Stability against breakup of charges (−1, −1, −1, +2, +2) of masses (5, 5, 5, 3, 1)

Five point charges move in continuous three-dimensional space, with H = Σ pᵢ²/2mᵢ + Σᵢ<ⱼ qᵢqⱼ/rᵢⱼ and ħ = 1. Particles 1 to 5 have charges −1, −1, −1, +2, +2 and masses 5, 5, 5, 3, 1. E is the bottom of the spectrum, at zero total momentum. No exclusion principle is imposed, as if identical particles were bosons or all had different internal states. Labels such as 14 name groups of particles. Is there a bound state, and by how much?

All bounds are rounded outwards (lower ones down, upper ones up), with T and the required −V rounded up. Percentages come from the printed numbers and, except the first trial function's, are rounded down.

By the HVZ theorem the continuum starts at the lowest breakup into two fragments. A trial energy proves binding only against lower bounds on those. A fragment with no attraction counts as 0, and a pair with attraction −g/r and ν = 1/mᵢ + 1/mⱼ has −g²/(2ν). Triples are bounded below by a verified local energy (Barta) or by their pairs, and quadruples by a splitting into triples. Upper bounds come from Gaussians or from their own breakups. Rounded outwards:
14, 24, 34: g = 2, ν = 8/15, energy −3.75
15, 25, 35: g = 2, ν = 1.2, energy [−1.6667, −1.6666]
124, 134, 234: [−5.6296, −5.6203], at least 49% below its pair 14
125, 135, 235: [−2.6525, −2.6476], at least 58% below its pair 15
145, 245, 345: [−3.7555, −3.7500], not shown to be below its pair 14
1234: [−6.2806, −5.8874]
1235: [−3.0956, −2.7911]
1245, 1345, 2345: [−6.3863, −5.6203]

The breakups, up to symmetry, are:
fragments | their charges | energy
124 + 35 | 0, +1 | [−7.2963, −7.2869]
125 + 34 | 0, +1 | [−6.4025, −6.3976]
1234 + 5 | −1, +2 | [−6.2806, −5.8874]
1245 + 3 | +2, −1 | [−6.3863, −5.6203]
145 + 23 | +3, −2 | [−3.7555, −3.7500]
1235 + 4 | −1, +2 | [−3.0956, −2.7911]
123 + 45 | −3, +4 | 0
The lowest is 124 + 35.

A first trial function is exp(−Σ aᵢⱼrᵢⱼ²), with a₁₄ = a₂₄ = a₃₄ = 1.8, a₁₅ = a₂₅ = a₃₅ = 0.17 and the rest zero. Its kinetic energy is (3/2)Σaν ≈ (3/2)(3 × 1.8 × 8/15 + 3 × 0.17 × 1.2) ≈ 5.24. Each ⟨1/r⟩ is √(8/(πΩ)), where Ω is the pair's resistance in a network of conductances aᵢⱼ: Ω₁₂ = Ω₁₃ = Ω₂₃ = 1.015, Ω₁₄ = Ω₂₄ = Ω₃₄ = 0.5236, Ω₁₅ = Ω₂₅ = Ω₃₅ = 2.299, Ω₄₅ = 2.146. The potential energy is 3 × 1.584 − 6 × 2.205 − 6 × 1.052 + 4 × 1.089 ≈ −10.43. The total, about −5.19, is 29% short of −7.2963.

Sums of such Gaussians, symmetrized and with every aᵢⱼ locally optimized as a random search adds terms, under a growing cap on their widths, give in ball arithmetic the upper bounds U. Margins are relative, and rounded down.
Gaussians | U | margin below −7.2963 | below −7.2869 (no proof) | seconds
1 | −6.56 | −10.1% | −9.98% | 0.03
4 | −7.39 | 1.28% | 1.41% | 0.2
12 | −7.64 | 4.71% | 4.84% | 0.8
35 | −7.7075 | 5.63% | 5.77% | 2.4
100 | −7.7182 | 5.78% | 5.91% | 8.7
300 | −7.7196 | 5.80% | 5.93% | 51

U first passes −7.2963 with four Gaussians. The system is bound, by at least 0.423. A separate splitting of H into triples gives E ≥ −10.303, so the binding energy is at most 3.02.

In the last trial state (⟨1/r⟩ is rounded so as to raise the energy, and ⟨r⟩ is uncertified):
pairs | qᵢqⱼ | ⟨1/r⟩ | ⟨r⟩ | ⟨r⟩ of the pair alone
12, 13, 23 | +1 | 1.6953 | 0.781 | –
14, 24, 34 | −2 | 2.7625 | 0.588 | 0.400
15, 25, 35 | −2 | 1.4145 | 1.02 | 0.900
45 | +4 | 1.1345 | 1.12 | –
Its potential energy is thus V ≤ −15.438, and its kinetic energy is found to be T ≤ 4.7506/m₁ + 4.7506/m₂ + 4.7506/m₃ + 9.6876/m₄ + 1.6402/m₅. For other masses the same state, best dilated, gives E ≤ −V²/(4T). That proves binding if it's below each breakup whose fragments don't have opposite charges, since a 1/r tail binds any that do. For a fragment of three or more, lighter particles keep the lower bound, and ones f times as heavy at worst multiply it by f. For example:
change | T | E ≤ | those breakups ≥ | verdict
m₁ × 0.8 | 7.9573 | −7.487 | −7.297 (124 + 35) | bound
m₁ × 1.25 | 7.5298 | −7.912 | −8.704 (124 + 35) | undecided
m₄ × 0.8 | 8.5271 | −6.987 | −7.297 (124 + 35) | undecided
m₄ × 1.25 | 7.0740 | −8.422 | −8.704 (124 + 35) | undecided
m₅ × 0.8 | 8.1299 | −7.328 | −7.009 (124 + 35) | bound
m₅ × 1.25 | 7.3918 | −8.060 | −7.630 (124 + 35) | bound
m₁, m₂ and m₃ × 0.8 | 8.4324 | −7.065 | −7.230 (124 + 35) | undecided
m₁, m₂ and m₃ × 1.25 | 7.1497 | −8.333 | −8.762 (124 + 35) | undecided
At the original masses it's enough that −V ≥ 15.011 > √(4 × 7.7198 × 7.2963). The repulsions add up to at most 9.624 and can only raise thresholds, so they could all be 4.4% stronger.